Anticommuting sets for a multi-spin Ising model in a transverse field on an infinite chain with third-neighbour bonds

Each site has a spin ½ with Pauli matrices X, Y, Z, and a string is a product of these. H is the sum of h over all shifts of the site numbers. Enclose the ground-state energy per site, e₀, for
  (a) h = −Z₁Z₂Z₃Z₄ − Z₁Z₂Z₄Z₅ − 2X₁
  (b) h = Z₁Z₂Z₃Z₄ + Z₁Z₂Z₄Z₅ − 3X₁
  (c) h = −2Z₁Z₂Z₃Z₄ − 2Z₁Z₂Z₄Z₅ − X₁
  (d) h = −Z₁Z₂Z₃Z₄ − 2Z₁Z₂Z₄Z₅ − 2X₁

Bounds are rounded outwards (lower ones down, upper ones up). Percentages come from the rounded numbers as printed.

(a) Giving each term its own lowest eigenvalue, e₀ ≥ −4. After averaging the state over shifts, a string and its shifts have the same mean. These terms anticommute:
  Z₁Z₂Z₃Z₄ with X₁, X₂, X₃, X₄
  Z₁Z₂Z₄Z₅ with X₁, X₂, X₄, X₅
A sum Σ aP of mutually anticommuting strings squares to Σ a², so it is at least −√(Σ a²). Splitting the terms into such groups,
  −2X₁ − Z₁Z₂Z₃Z₄ ≥ −√(4 + 1) = −√5
  −Z₁Z₂Z₄Z₅ ≥ −1
and e₀ ≥ −1 − √5 ≥ −3.2361.

Putting a = ⟨P⟩ gives Σ⟨P⟩² ≤ 1 on any such set. These inequalities can be added with weights, even where the sets overlap. The weighted sets
  1 × {Z₁Z₂Z₃Z₄, X₁}
  1 × {Z₁Z₂Z₄Z₅, X₁}
add up to ⟨Z₁Z₂Z₃Z₄⟩² + ⟨Z₁Z₂Z₄Z₅⟩² + 2⟨X₁⟩² ≤ 2. By Cauchy–Schwarz, with each squared coupling divided by its coefficient in that sum,
  ⟨h⟩² ≤ 2·(1 + 1 + 4/2) = 8,
so e₀ ≥ −2√2 ≥ −2.8285.

For an upper bound, take these blocks side by side (unnormalized, with Z = 1 on ↑), repeated every two sites:
  |↑⟩ + 7|↓⟩ on site 1, with ⟨X₁⟩ = 7/25, ⟨Z₁⟩ = −24/25
  7|↑⟩ + |↓⟩ on site 2, with ⟨X₂⟩ = 7/25, ⟨Z₂⟩ = 24/25
A term's mean is the product of its parts' means in the blocks. The terms of h and of its shift by 1 give e₀ ≤ [−(−24/25)·(24/25)·(−24/25)·(24/25) − (−24/25)·(24/25)·(24/25)·(−24/25) − 2·(7/25) − (24/25)·(−24/25)·(24/25)·(−24/25) − (24/25)·(−24/25)·(−24/25)·(24/25) − 2·(7/25)]/2 ≤ −2.2586.

Hence −2.8285 ≤ e₀ ≤ −2.2586, a gap of 25% of the trial energy's depth below the spectrum's mean (at 0). A ring of 12 sites gives −2.292 (uncertified).

(b) Term by term, e₀ ≥ −5. Grouping the terms,
  −3X₁ + Z₁Z₂Z₃Z₄ ≥ −√(9 + 1) = −√10
  Z₁Z₂Z₄Z₅ ≥ −1
and e₀ ≥ −1 − √10 ≥ −4.1623.

The weighted sets
  1 × {Z₁Z₂Z₃Z₄, X₁}
  1 × {Z₁Z₂Z₄Z₅, X₁}
add up to ⟨Z₁Z₂Z₃Z₄⟩² + ⟨Z₁Z₂Z₄Z₅⟩² + 2⟨X₁⟩² ≤ 2. By Cauchy–Schwarz,
  ⟨h⟩² ≤ 2·(1 + 1 + 9/2) = 13,
so e₀ ≥ −√13 ≥ −3.6056.

For an upper bound, take the state with X₁ = X₂ = 1, repeated every two sites. Only products of the fixed strings have nonzero means, so ⟨Z₁Z₂Z₃Z₄⟩ = ⟨Z₁Z₂Z₄Z₅⟩ = ⟨Z₂Z₃Z₄Z₅⟩ = ⟨Z₂Z₃Z₅Z₆⟩ = 0. The terms of h and of its shift by 1 give e₀ ≤ [−3 − 3]/2 = −3.

Hence −3.6056 ≤ e₀ ≤ −3, a gap of 20% of the trial energy's depth below the spectrum's mean (at 0). A ring of 12 sites gives −3.087.

(c) Term by term, e₀ ≥ −5. Grouping the terms,
  −X₁ − 2Z₁Z₂Z₃Z₄ ≥ −√(1 + 4) = −√5
  −2Z₁Z₂Z₄Z₅ ≥ −2
and e₀ ≥ −2 − √5 ≥ −4.2361.

The weighted sets
  1 × {Z₁Z₂Z₃Z₄, X₁}
  1 × {Z₁Z₂Z₄Z₅, X₁}
add up to ⟨Z₁Z₂Z₃Z₄⟩² + ⟨Z₁Z₂Z₄Z₅⟩² + 2⟨X₁⟩² ≤ 2. By Cauchy–Schwarz,
  ⟨h⟩² ≤ 2·(4 + 4 + 1/2) = 17,
so e₀ ≥ −√17 ≥ −4.1232.

For an upper bound, take the uniform mixture with Z₁Z₂Z₃Z₄ = Z₁Z₂Z₄Z₅ = 1, repeated every two sites. Then ⟨X₁⟩ = ⟨X₂⟩ = 0, ⟨Z₂Z₃Z₄Z₅⟩ = ⟨Z₂Z₃Z₅Z₆⟩ = 1. The terms of h and of its shift by 1 give e₀ ≤ [−2 − 2 − 2 − 2]/2 = −4.

Hence −4.1232 ≤ e₀ ≤ −4, a gap of 3.1% of the trial energy's depth below the spectrum's mean (at 0). A ring of 12 sites gives −4.031.

(d) Term by term, e₀ ≥ −5. Grouping the terms,
  −2X₁ − 2Z₁Z₂Z₄Z₅ ≥ −√(4 + 4) = −2√2
  −Z₁Z₂Z₃Z₄ ≥ −1
and e₀ ≥ −1 − 2√2 ≥ −3.8285.

The weighted sets
  1 × {Z₁Z₂Z₃Z₄, X₁}
  2 × {Z₁Z₂Z₄Z₅, X₁}
add up to ⟨Z₁Z₂Z₃Z₄⟩² + 2⟨Z₁Z₂Z₄Z₅⟩² + 3⟨X₁⟩² ≤ 3. By Cauchy–Schwarz,
  ⟨h⟩² ≤ 3·(1 + 4/2 + 4/3) = 13,
so e₀ ≥ −√13 ≥ −3.6056.

For an upper bound, take these blocks side by side, repeated every two sites:
  |↑⟩ + 7|↓⟩ on site 1, with ⟨X₁⟩ = 7/25, ⟨Z₁⟩ = −24/25
  7|↑⟩ + |↓⟩ on site 2, with ⟨X₂⟩ = 7/25, ⟨Z₂⟩ = 24/25
The terms of h and of its shift by 1 give e₀ ≤ [−(−24/25)·(24/25)·(−24/25)·(24/25) − 2·(−24/25)·(24/25)·(24/25)·(−24/25) − 2·(7/25) − (24/25)·(−24/25)·(24/25)·(−24/25) − 2·(24/25)·(−24/25)·(−24/25)·(24/25) − 2·(7/25)]/2 ≤ −3.1080.

Hence −3.6056 ≤ e₀ ≤ −3.1080, a gap of 16% of the trial energy's depth below the spectrum's mean (at 0). A ring of 12 sites gives −3.173.